3 to 20 fermions held together by a linear potential

N identical fermions move in the three-dimensional continuum at zero total momentum, with H = Σpᵢ²/2m + Σv(rᵢⱼ) over all pairs and v(r) = r. Units are ħ = m = 1. All have the same spin. Bound the bottom E of the spectrum for N = 3, 5, 8 and 20.

Bounds are rounded outwards (lower ones down, upper ones up), with each boson energy in the summary rounded up. Gaps come from the printed numbers.

Pairs. At zero total momentum H is the sum over pairs of ap² + v with a = 2/N (Hall–Post), so an even pair is above that operator's lowest even level, and an odd pair above its lowest odd one. Here every pair is odd.
Stars. H is also half the sum, over each choice of a central particle, of the others moving independently around it in ap² + v with a = 1/(N − 1) (Lévy-Leblond). They must fill its levels by Pauli's rule. Let Fₙ be the sum of the lowest n states; labels such as 1p count the levels within a partial wave. A spin state with n particles then contributes [(N − n)Fₙ + nFₙ₋₁]/2.
Upper bounds come from determinants of oscillator orbitals, the lowest being exp(−r²/2s), filled in the order x, y, z, xx, xy, xz, yy, …. With Q quanta, their internal kinetic energy is (Q + (3/2)(N − 1))/2s, and their potential energy is a sum of Talmi integrals Iₖ, the means of v in the densities r²ᵏ exp(−r²/2s). As v is concave in r², any tangent α + λr² lies above it, and that solvable problem bounds E from the same side (envelope theory).

N = 3. At a = 2/3 the even and odd levels are at least 2.042 and 2.936. So E ≥ 3 × 2.936 ≥ 8.808. At a = 1/2 the lowest states are at or above 1.855 (1s) and 2.667 (1p ×3), so E ≥ 1.5 F₂ = 1.5 × 4.522 ≥ 6.783. The determinant has Q = 2 and ⟨H⟩ = 2.5/s + 3I₁. At s = 0.85, I₀, I₁, … ≈ 1.47123, 1.96164, so ⟨H⟩ ≈ 2.9412 + 5.8849 and E ≤ 8.827. The tangent at r = 2.03 has α ≈ 1.015 and λ ≈ 0.2463, so E ≤ 3α + 5√(6λ) ≤ 9.124.

N = 5. At a = 2/5 the even and odd levels are at least 1.722 and 2.476. So E ≥ 10 × 2.476 ≥ 24.76. At a = 1/4 the lowest states are at or above 1.472 (1s) and 2.117 (1p ×3), so E ≥ 2.5 F₄ = 2.5 × 7.823 ≥ 19.55. The determinant has Q = 5 and ⟨H⟩ = 5.5/s + (81/8)I₁ − (11/4)I₂ + (21/8)I₃. At s = 0.627, I₀, I₁, … ≈ 1.2636, 1.6848, 2.0217, 2.3106, so ⟨H⟩ ≈ 8.772 + 17.564 and E ≤ 26.34. The tangent at r = 1.82 has α ≈ 0.9100 and λ ≈ 0.2747, so E ≤ 10α + 11√(10λ) ≤ 27.34.

N = 8. At a = 1/4 the even and odd levels are at least 1.472 and 2.117. So E ≥ 28 × 2.117 ≥ 59.27. At a = 1/7 the lowest states are at or above 1.222 (1s), 1.757 (1p ×3), 2.137 (2s) and 2.220 (1d ×5), so E ≥ 4 F₇ = 4 × 13.070 ≥ 52.28. The determinant has Q = 11 and ⟨H⟩ = 10.75/s + (105/4)I₁ − (25/2)I₂ + (57/4)I₃. At s = 0.476, I₀, I₁, … ≈ 1.10097, 1.46795, 1.76154, 2.01319, so ⟨H⟩ ≈ 22.584 + 45.202 and E ≤ 67.79. The tangent at r = 1.68 has α ≈ 0.8400 and λ ≈ 0.2976, so E ≤ 28α + 21.5√(16λ) ≤ 70.44.

N = 20. At a = 1/10 the even and odd levels are at least 1.085 and 1.560. So E ≥ 190 × 1.560 ≥ 296.4. At a = 1/19 the lowest states are at or above 0.876 (1s), 1.259 (1p ×3), 1.531 (2s), 1.592 (1d ×5), 1.830 (2p ×3) and 1.892 (1f ×7), so E ≥ 10 F₁₉ = 10 × 30.986 ≥ 309.8. The determinant has Q = 45 and ⟨H⟩ = 36.75/s + (5145/32)I₁ − (1455/8)I₂ + (4795/16)I₃ − (1575/8)I₄ + (3465/32)I₅. At s = 0.28, I₀, I₁, … ≈ 0.8444, 1.126, 1.351, 1.544, 1.716, 1.872, so ⟨H⟩ ≈ 131.3 + 262.9 and E ≤ 394.2. The tangent at r = 1.44 has α ≈ 0.7200 and λ ≈ 0.3472, so E ≤ 190α + 73.5√(40λ) ≤ 410.8.

Summary. The first bound puts every pair in the even level. The gap is between the best lower bound and the upper one, relative to the trial state's kinetic energy.
N | no Pauli rule | parity | stars | upper bound | gap
3 | 6.126 | 8.808 | 6.783 | 8.827 | 0.65% (parity)
5 | 17.22 | 24.76 | 19.55 | 26.34 | 18% (parity)
8 | 41.21 | 59.27 | 52.28 | 67.79 | 38% (parity)
20 | 206.1 | 296.4 | 309.8 | 394.2 | 64% (stars)
Subtracting the energy of a Gaussian state of as many bosons proves that antisymmetry costs at least 8.808 − 6.146 = 2.662 for N = 3, 24.76 − 17.28 = 7.48 for N = 5, 59.27 − 41.36 = 17.91 for N = 8 and 309.8 − 206.8 = 103.0 for N = 20.